# Ruling out fractional charges with products of consecutive integers: H₇⁻ on a square lattice with spacing 1.05 Å

H₇⁻, on the sites (0,0), (0,1), (0,2), (1,0), (1,1), (1,2), (2,0) of a square lattice with spacing 1.05 Å. We keep all 8 electrons, in 7 atom-centred combinations of RHF/cc-pVDZ orbitals. They are 1 = s(H1), 2 = s(H2), 3 = s(H3), 4 = s(H4), 5 = s(H5), 6 = s(H6), 7 = s(H7). Only h_pp and the Coulomb integrals (pp|qq) are kept, with the mean field of the other repulsion integrals included in h.

H = Σ h_pq E_pq + ½ Σ (pq|rs) (E_pq E_rs − δ_qr E_ps), where E_pq = a†_p↑ a_q↑ + a†_p↓ a_q↓. It is defined by these rounded integrals, in units of 5 millihartree, with h_pq = h_qp and (pq|rs) = (qp|rs) = (rs|pq). Any others are zero.
h11 = −463, h22 = −522, h33 = −439, h44 = −510, h55 = −546, h66 = −462, h77 = −404
(11|11) = 155, (11|22) = 87, (11|33) = 46, (11|44) = 87, (11|55) = 63, (11|66) = 42, (11|77) = 46, (22|22) = 170, (22|33) = 83, (22|44) = 65, (22|55) = 86, (22|66) = 63, (22|77) = 42, (33|33) = 134, (33|44) = 42, (33|55) = 62, (33|66) = 79, (33|77) = 34, (44|44) = 174, (44|55) = 87, (44|66) = 47, (44|77) = 83, (55|55) = 158, (55|66) = 86, (55|77) = 64, (66|66) = 153, (66|77) = 42, (77|77) = 129

Proved bounds with decimals are rounded down, and the gaps between bounds come from the printed numbers. Means, estimates and other approximate numbers below are rounded one at a time, so a list of them can miss its exact total in the last digit, and one that shows as zero may just be small. The bounds and gains that are used to compare choices come from unrounded coefficients, so a proof with rounded ones can differ from them. Choices that are combined are tuned again together, so their gains do not simply add.

With no hopping, H depends only on the occupations n_p, which are 0, 1 or 2 and add up to 8:
H = Σ h_pp n_p + ½ Σ (pp|pp) n_p (n_p − 1) + Σ_{p<q} (pp|qq) n_p n_q.
Its lowest value E belongs to the best way of assigning whole electrons to the atoms' orbitals. Finding that is hard in general, and a lower bound that is to stay tight as a real molecule's bonds are pulled apart has to solve a problem of this type. The aim is to prove which assignment is best without listing them all.

## Letting the occupations be any real numbers

Eliminate n7 with the total, and complete the square in each of the others. The weights are all positive, and the constant that is left gives E ≥ −2000.16. All the squares vanish when every orbital has the same potential, as in electronegativity equalization, which happens at
n ≈ (1.20, 0.93, 1.32, 0.92, 1.02, 1.18, 1.43).

## A good assignment

Rounding these so as to keep their total gives the occupations 1111112, with the energy −1974. Now try moving one electron at a time.
From 1111112, the best moves change the energy by 27 for 7 → 1, 5 for 7 → 3, 24 for 7 → 5 and 14 for 7 → 6. None of them lowers it, so E ≤ −1974.

## Using that they are integers

Any sum q of occupations, with signs, is an integer, so (q − k)(q − k − 1) ≥ 0 for every integer k. Products of any two of the n_p and 2 − n_p are nonnegative too. We may subtract positive multiples of these from H, so long as its quadratic part stays positive, and complete the squares again. A product can help only if it is negative where the bound is now reached. And if the proof is to be exact, the product must be zero for the best assignment.

So in each round we use the unrounded occupations to evaluate (q − k)(q − k − 1) for every short sum q, with the k that makes it lowest, and every product of two of the n_p and 2 − n_p. Each table below has up to ten of the negative ones, picked to favour those that are short, strongly negative, and zero for our assignment. Rounding their tuned multiples can make the quadratic part negative, so we try five choices of safety margin and number of decimals, and keep the first whose bound rounds up to the highest integer.

## Round 1

With sums of up to four occupations, there are 560 products to choose from.

| product | its value there | gain, if it alone is added (computed) |
| --- | --- | --- |
| (n1 − 1)(n1 − 2) | −0.16 | 1.9 |
| (n3 − 1)(n3 − 2) | −0.22 | 4.0 |
| (n6 − 1)(n6 − 2) | −0.15 | 1.5 |
| (n7 − 1)(n7 − 2) | −0.25 | 9.0 |
| (n1 + n3 − 2)(n1 + n3 − 3) | −0.25 | 5.5 |
| (n1 + n6 − 2)(n1 + n6 − 3) | −0.24 | 3.6 |
| (n1 + n7 − 2)(n1 + n7 − 3) | −0.23 | 3.6 |
| (n3 + n6 − 2)(n3 + n6 − 3) | −0.25 | 9.9 |
| (n5 + n7 − 2)(n5 + n7 − 3) | −0.25 | 5.2 |
| (n6 + n7 − 2)(n6 + n7 − 3) | −0.24 | 3.9 |

Each of these is zero for 1111112.

Tuning all the multiples together, and leaving out those that add little, subtract
21(n1 − 1)(n1 − 2) + 29(n3 − 1)(n3 − 2) + 21(n6 − 1)(n6 − 2) + 44(n7 − 1)(n7 − 2)
Completing the squares exactly then gives E ≥ −1978.75.

## Round 2

With the best multiples the quadratic part becomes flat in some directions, so the bound is now reached on a whole line or plane, and what matters is a product's mean over a distribution there. The distribution that the products so far can't rule out has means and variances of about
(1.00, 1.08, 1.25, 0.97, 1.10, 1.03, 1.57) and (0.00, 0.02, 0.19, 0.03, 0.02, 0.03, 0.25).

| product | its mean there | gain, if it alone is added (computed) |
| --- | --- | --- |
| (n5 − 1)(n5 − 2) | −0.08 | 0.2 |
| (n2 + n3 − 2)(n2 + n3 − 3) | −0.14 | 1.2 |
| (n2 + n5 − 2)(n2 + n5 − 3) | −0.15 | 0.7 |
| (n3 + n6 − 2)(n3 + n6 − 3) | −0.13 | 0.3 |
| (n3 + n7 − 2)(n3 + n7 − 3) | −0.14 | 0.1 |
| (n4 + n7 − 2)(n4 + n7 − 3) | −0.15 | 1.7 |
| (n2 + n3 + n6 − 3)(n2 + n3 + n6 − 4) | −0.21 | 2.0 |
| (n2 + n3 − n4 − 1)(n2 + n3 − n4 − 2) | −0.22 | 1.2 |
| (n4 + n5 + n7 − 3)(n4 + n5 + n7 − 4) | −0.20 | 1.9 |
| (n4 + n7 − n6 − 1)(n4 + n7 − n6 − 2) | −0.23 | 0.7 |

Each of these is zero for 1111112.

Tuning all the multiples together, and leaving out those that add little, subtract in all
20(n1 − 1)(n1 − 2) + 13(n6 − 1)(n6 − 2) + 29(n7 − 1)(n7 − 2) + 7(n5 − 1)(n5 − 2) + 21(n2 + n3 − 2)(n2 + n3 − 3) + 23(n3 + n6 − 2)(n3 + n6 − 3) + 19(n4 + n7 − 2)(n4 + n7 − 3)
Completing the squares exactly then gives E ≥ −1974.16.

## Result

Every assignment has an integer energy, so the bound can be rounded up. That proves that E = −1974 exactly for this Hamiltonian, and that no assignment is better than 1111112. Letting the occupations be any real numbers made the first bound too low by about 131 millihartree.

# The same method for H₇⁻ on a square lattice with spacing 1.30 Å

H₇⁻, on the sites (0,0), (0,1), (0,2), (1,0), (1,1), (1,2), (2,0) of a square lattice with spacing 1.30 Å. We keep all 8 electrons, in 7 atom-centred combinations of RHF/cc-pVDZ orbitals. They are 1 = s(H1), 2 = s(H2), 3 = s(H3), 4 = s(H4), 5 = s(H5), 6 = s(H6), 7 = s(H7). Only h_pp and the Coulomb integrals (pp|qq) are kept, with the mean field of the other repulsion integrals included in h.

H = Σ h_pq E_pq + ½ Σ (pq|rs) (E_pq E_rs − δ_qr E_ps), where E_pq = a†_p↑ a_q↑ + a†_p↓ a_q↓. It is defined by these rounded integrals, in units of 5 millihartree, with h_pq = h_qp and (pq|rs) = (qp|rs) = (rs|pq). Any others are zero.
h11 = −415, h22 = −463, h33 = −397, h44 = −452, h55 = −483, h66 = −410, h77 = −362
(11|11) = 141, (11|22) = 74, (11|33) = 39, (11|44) = 74, (11|55) = 53, (11|66) = 35, (11|77) = 39, (22|22) = 153, (22|33) = 73, (22|44) = 54, (22|55) = 73, (22|66) = 53, (22|77) = 35, (33|33) = 130, (33|44) = 35, (33|55) = 53, (33|66) = 69, (33|77) = 28, (44|44) = 156, (44|55) = 74, (44|66) = 40, (44|77) = 73, (55|55) = 148, (55|66) = 75, (55|77) = 54, (66|66) = 141, (66|77) = 36, (77|77) = 126

With no hopping, H depends only on the occupations n_p, which are 0, 1 or 2 and add up to 8:
H = Σ h_pp n_p + ½ Σ (pp|pp) n_p (n_p − 1) + Σ_{p<q} (pp|qq) n_p n_q.
Its lowest value E belongs to the best way of assigning whole electrons to the atoms' orbitals.

## Letting the occupations be any real numbers

Eliminate n7 with the total, and complete the square in each of the others. The weights are all positive, and the constant that is left gives E ≥ −1844.34. All the squares vanish when every orbital has the same potential, as in electronegativity equalization, which happens at
n ≈ (1.24, 0.97, 1.29, 0.97, 1.02, 1.16, 1.35).

## A good assignment

Rounding these so as to keep their total gives the occupations 1111112, with the energy −1814. Now try moving one electron at a time.
From 1111112, the best moves change the energy by 11 for 7 → 1, 1 for 7 → 3, 18 for 7 → 5 and 10 for 7 → 6. None of them lowers it, so E ≤ −1814.

## Round 1

With sums of up to four occupations, there are 560 products to choose from.

| product | its value there | gain, if it alone is added (computed) |
| --- | --- | --- |
| (n1 − 1)(n1 − 2) | −0.18 | 2.8 |
| (n3 − 1)(n3 − 2) | −0.21 | 3.5 |
| (n6 − 1)(n6 − 2) | −0.13 | 1.1 |
| (n7 − 1)(n7 − 2) | −0.23 | 5.9 |
| (n1 + n3 − 2)(n1 + n3 − 3) | −0.25 | 5.2 |
| (n1 + n6 − 2)(n1 + n6 − 3) | −0.24 | 3.9 |
| (n1 + n7 − 2)(n1 + n7 − 3) | −0.24 | 4.5 |
| (n3 + n6 − 2)(n3 + n6 − 3) | −0.25 | 7.8 |
| (n5 + n7 − 2)(n5 + n7 − 3) | −0.23 | 3.6 |
| (n6 + n7 − 2)(n6 + n7 − 3) | −0.25 | 6.7 |

Each of these is zero for 1111112.

Tuning all the multiples together, and leaving out those that add little, subtract
28.9(n1 − 1)(n1 − 2) + 29.6(n3 − 1)(n3 − 2) + 23.6(n6 − 1)(n6 − 2) + 42.7(n7 − 1)(n7 − 2) + 13.1(n3 + n6 − 2)(n3 + n6 − 3)
Completing the squares exactly then gives E ≥ −1821.93.

## Round 2

With the best multiples the quadratic part becomes flat in some directions, so the bound is now reached on a whole line or plane, and what matters is a product's mean over a distribution there. The distribution that the products so far can't rule out has means and variances of about
(1.00, 1.23, 1.16, 1.20, 1.22, 1.00, 1.20) and (0.00, 0.02, 0.13, 0.02, 0.00, 0.00, 0.16).

| product | its mean there | gain, if it alone is added (computed) |
| --- | --- | --- |
| (n2 − 1)(n2 − 2) | −0.16 | 0.9 |
| (n4 − 1)(n4 − 2) | −0.14 | 0.6 |
| (n5 − 1)(n5 − 2) | −0.17 | 1.7 |
| (n2 + n3 − 2)(n2 + n3 − 3) | −0.19 | 2.2 |
| (n2 + n4 − 2)(n2 + n4 − 3) | −0.24 | 2.4 |
| (n2 + n5 − 2)(n2 + n5 − 3) | −0.23 | 1.9 |
| (n3 + n7 − 2)(n3 + n7 − 3) | −0.23 | 0.6 |
| (n4 + n5 − 2)(n4 + n5 − 3) | −0.22 | 1.4 |
| (n4 + n7 − 2)(n4 + n7 − 3) | −0.18 | 1.9 |
| (n5 + n6 − 2)(n5 + n6 − 3) | −0.17 | 1.7 |

Each of these is zero for 1111112.

Tuning all the multiples together, and leaving out those that add little, subtract in all
31(n1 − 1)(n1 − 2) + 18(n3 − 1)(n3 − 2) + 22(n6 − 1)(n6 − 2) + 34(n7 − 1)(n7 − 2) + 15(n3 + n6 − 2)(n3 + n6 − 3) + 16(n2 + n3 − 2)(n2 + n3 − 3) + 9(n2 + n5 − 2)(n2 + n5 − 3) + 8(n4 + n5 − 2)(n4 + n5 − 3) + 15(n4 + n7 − 2)(n4 + n7 − 3)
Completing the squares exactly then gives E ≥ −1814.51.

## Result

Every assignment has an integer energy, so the bound can be rounded up. That proves that E = −1814 exactly for this Hamiltonian, and that no assignment is better than 1111112. Letting the occupations be any real numbers made the first bound too low by about 152 millihartree.

# The same method for H₇⁻ on a square lattice with spacing 2.40 Å

H₇⁻, on the sites (0,0), (0,1), (0,2), (1,0), (1,1), (1,2), (2,0) of a square lattice with spacing 2.40 Å. We keep all 8 electrons, in 7 atom-centred combinations of RHF/cc-pVDZ orbitals. They are 1 = s(H1), 2 = s(H2), 3 = s(H3), 4 = s(H4), 5 = s(H5), 6 = s(H6), 7 = s(H7). Only h_pp and the Coulomb integrals (pp|qq) are kept, with the mean field of the other repulsion integrals included in h.

H = Σ h_pq E_pq + ½ Σ (pq|rs) (E_pq E_rs − δ_qr E_ps), where E_pq = a†_p↑ a_q↑ + a†_p↓ a_q↓. It is defined by these rounded integrals, in units of 5 millihartree, with h_pq = h_qp and (pq|rs) = (qp|rs) = (rs|pq). Any others are zero.
h11 = −287, h22 = −316, h33 = −279, h44 = −308, h55 = −326, h66 = −284, h77 = −255
(11|11) = 115, (11|22) = 45, (11|33) = 23, (11|44) = 44, (11|55) = 31, (11|66) = 20, (11|77) = 23, (22|22) = 123, (22|33) = 45, (22|44) = 31, (22|55) = 43, (22|66) = 31, (22|77) = 20, (33|33) = 116, (33|44) = 20, (33|55) = 31, (33|66) = 44, (33|77) = 16, (44|44) = 123, (44|55) = 44, (44|66) = 22, (44|77) = 45, (55|55) = 123, (55|66) = 46, (55|77) = 31, (66|66) = 120, (66|77) = 20, (77|77) = 114

With no hopping, H depends only on the occupations n_p, which are 0, 1 or 2 and add up to 8:
H = Σ h_pp n_p + ½ Σ (pp|pp) n_p (n_p − 1) + Σ_{p<q} (pp|qq) n_p n_q.
Its lowest value E belongs to the best way of assigning whole electrons to the atoms' orbitals.

## Letting the occupations be any real numbers

Eliminate n7 with the total, and complete the square in each of the others. The weights are all positive, and the constant that is left gives E ≥ −1400.06. All the squares vanish when every orbital has the same potential, as in electronegativity equalization, which happens at
n ≈ (1.21, 1.07, 1.19, 1.09, 1.05, 1.16, 1.24).

## A good assignment

Rounding these so as to keep their total gives the occupations 1111112, with the energy −1366. Now try moving one electron at a time.
From 1111112, the best moves change the energy by 0 for 7 → 1, 2 for 7 → 3, 7 for 7 → 4 and 5 for 7 → 6. None of them lowers it, so E ≤ −1366.

## Round 1

With sums of up to four occupations, there are 560 products to choose from.

| product | its value there | gain, if it alone is added (computed) |
| --- | --- | --- |
| (n1 − 1)(n1 − 2) | −0.16 | 2.0 |
| (n3 − 1)(n3 − 2) | −0.15 | 1.7 |
| (n6 − 1)(n6 − 2) | −0.13 | 1.2 |
| (n7 − 1)(n7 − 2) | −0.18 | 2.9 |
| (n1 + n3 − 2)(n1 + n3 − 3) | −0.24 | 4.0 |
| (n1 + n6 − 2)(n1 + n6 − 3) | −0.23 | 3.5 |
| (n1 + n7 − 2)(n1 + n7 − 3) | −0.25 | 5.5 |
| (n3 + n6 − 2)(n3 + n6 − 3) | −0.23 | 4.5 |
| (n3 + n7 − 2)(n3 + n7 − 3) | −0.24 | 5.0 |
| (n6 + n7 − 2)(n6 + n7 − 3) | −0.24 | 4.6 |

Each of these is zero for 1111112.

Tuning all the multiples together, and leaving out those that add little, subtract
27(n1 − 1)(n1 − 2) + 33(n7 − 1)(n7 − 2) + 34(n3 + n6 − 2)(n3 + n6 − 3)
Completing the squares exactly then gives E ≥ −1386.41.

## Round 2

With the best multiples the quadratic part becomes flat in some directions, so the bound is now reached on a whole line or plane, and what matters is a product's mean over a distribution there. The distribution that the products so far can't rule out has means and variances of about
(1.01, 1.27, 1.10, 1.31, 1.21, 1.08, 1.02) and (0.01, 0.01, 0.04, 0.00, 0.01, 0.03, 0.02).

| product | its mean there | gain, if it alone is added (computed) |
| --- | --- | --- |
| (n2 − 1)(n2 − 2) | −0.19 | 1.6 |
| (n4 − 1)(n4 − 2) | −0.21 | 3.9 |
| (n5 − 1)(n5 − 2) | −0.16 | 1.0 |
| (n1 + n4 − 2)(n1 + n4 − 3) | −0.21 | 3.6 |
| (n2 + n3 − 2)(n2 + n3 − 3) | −0.22 | 3.5 |
| (n2 + n4 − 2)(n2 + n4 − 3) | −0.24 | 3.3 |
| (n2 + n5 − 2)(n2 + n5 − 3) | −0.22 | 1.5 |
| (n2 + n6 − 2)(n2 + n6 − 3) | −0.22 | 2.6 |
| (n4 + n5 − 2)(n4 + n5 − 3) | −0.25 | 3.7 |
| (n4 + n7 − 2)(n4 + n7 − 3) | −0.21 | 3.1 |

Each of these is zero for 1111112.

Tuning all the multiples together, and leaving out those that add little, subtract in all
33(n1 − 1)(n1 − 2) + 19(n7 − 1)(n7 − 2) + 27(n3 + n6 − 2)(n3 + n6 − 3) + 11(n4 − 1)(n4 − 2) + 15(n2 + n3 − 2)(n2 + n3 − 3) + 12(n2 + n5 − 2)(n2 + n5 − 3) + 10(n2 + n6 − 2)(n2 + n6 − 3) + 19(n4 + n7 − 2)(n4 + n7 − 3)
Completing the squares exactly then gives E ≥ −1374.92.

## Round 3

With the best multiples the quadratic part becomes flat in some directions, so the bound is now reached on a whole line or plane, and what matters is a product's mean over a distribution there. The distribution that the products so far can't rule out has means and variances of about
(1.20, 0.94, 1.39, 1.00, 1.08, 1.35, 1.04) and (0.16, 0.06, 0.05, 0.00, 0.01, 0.04, 0.04).

| product | its mean there | gain, if it alone is added (computed) |
| --- | --- | --- |
| (n3 − 1)(n3 − 2) | −0.19 | 1.8 |
| (n6 − 1)(n6 − 2) | −0.18 | 1.7 |
| (n1 + n3 − 2)(n1 + n3 − 3) | −0.21 | 0.7 |
| (n1 + n6 − 2)(n1 + n6 − 3) | −0.21 | 0.6 |
| (n2 − n3 + 1)(n2 − n3) | −0.25 | 0.6 |
| (n2 − n6 + 1)(n2 − n6) | −0.24 | 0.6 |
| (n3 + n5 − 2)(n3 + n5 − 3) | −0.23 | 3.0 |
| (n3 + n7 − 2)(n3 + n7 − 3) | −0.24 | 2.1 |
| (n5 + n6 − 2)(n5 + n6 − 3) | −0.23 | 3.8 |
| (n6 + n7 − 2)(n6 + n7 − 3) | −0.24 | 2.1 |

Each of these is zero for 1111112.

Tuning all the multiples together, and leaving out those that add little, subtract in all
30.2(n1 − 1)(n1 − 2) + 27.1(n7 − 1)(n7 − 2) + 23.6(n3 + n6 − 2)(n3 + n6 − 3) + 21.8(n4 − 1)(n4 − 2) + 18(n2 + n3 − 2)(n2 + n3 − 3) + 9(n2 + n5 − 2)(n2 + n5 − 3) + 4.8(n2 + n6 − 2)(n2 + n6 − 3) + 6.6(n4 + n7 − 2)(n4 + n7 − 3) + 5.6(n1 + n3 − 2)(n1 + n3 − 3) + 6.4(n3 + n5 − 2)(n3 + n5 − 3) + 7(n3 + n7 − 2)(n3 + n7 − 3) + 17.9(n5 + n6 − 2)(n5 + n6 − 3) + 9.3(n6 + n7 − 2)(n6 + n7 − 3)
Completing the squares exactly then gives E ≥ −1367.50.

## Round 4

With the best multiples the quadratic part becomes flat in some directions, so the bound is now reached on a whole line or plane, and what matters is a product's mean over a distribution there. The distribution that the products so far can't rule out has means and variances of about
(1.44, 1.07, 1.00, 1.04, 1.06, 1.00, 1.39) and (0.25, 0.06, 0.00, 0.04, 0.06, 0.00, 0.24).

| product | its mean there | gain, if it alone is added (computed) |
| --- | --- | --- |
| (n1 + n2 − 2)(n1 + n2 − 3) | −0.17 | 0.9 |
| (n1 + n4 − 2)(n1 + n4 − 3) | −0.12 | 0.3 |
| (n5 + n7 − 2)(n5 + n7 − 3) | −0.19 | 1.2 |
| (n1 + n2 + n4 − 3)(n1 + n2 + n4 − 4) | −0.19 | 0.9 |
| (n1 + n2 − n5 − 1)(n1 + n2 − n5 − 2) | −0.21 | 0.5 |
| (n3 + n5 + n7 − 3)(n3 + n5 + n7 − 4) | −0.19 | 1.2 |
| (n4 + n5 + n7 − 3)(n4 + n5 + n7 − 4) | −0.17 | 1.3 |
| (n5 + n6 + n7 − 3)(n5 + n6 + n7 − 4) | −0.19 | 1.3 |
| (n5 + n7 − n6 − 1)(n5 + n7 − n6 − 2) | −0.19 | 0.5 |
| (n1 + n2 + n4 − n5 − 2)(n1 + n2 + n4 − n5 − 3) | −0.25 | 0.6 |

Each of these is zero for 1111112.

Tuning all the multiples together, and leaving out those that add little, subtract in all
32(n1 − 1)(n1 − 2) + 26(n7 − 1)(n7 − 2) + 22(n3 + n6 − 2)(n3 + n6 − 3) + 21(n4 − 1)(n4 − 2) + 15(n2 + n3 − 2)(n2 + n3 − 3) + 6(n2 + n5 − 2)(n2 + n5 − 3) + 9(n2 + n6 − 2)(n2 + n6 − 3) + 2(n1 + n3 − 2)(n1 + n3 − 3) + 11(n3 + n5 − 2)(n3 + n5 − 3) + 9(n3 + n7 − 2)(n3 + n7 − 3) + 16(n5 + n6 − 2)(n5 + n6 − 3) + 10(n6 + n7 − 2)(n6 + n7 − 3) + 10(n4 + n5 + n7 − 3)(n4 + n5 + n7 − 4)
Completing the squares exactly then gives E ≥ −1366.97.

## Result

Every assignment has an integer energy, so the bound can be rounded up. That proves that E = −1366 exactly for this Hamiltonian, and that no assignment is better than 1111112. Letting the occupations be any real numbers made the first bound too low by about 170 millihartree.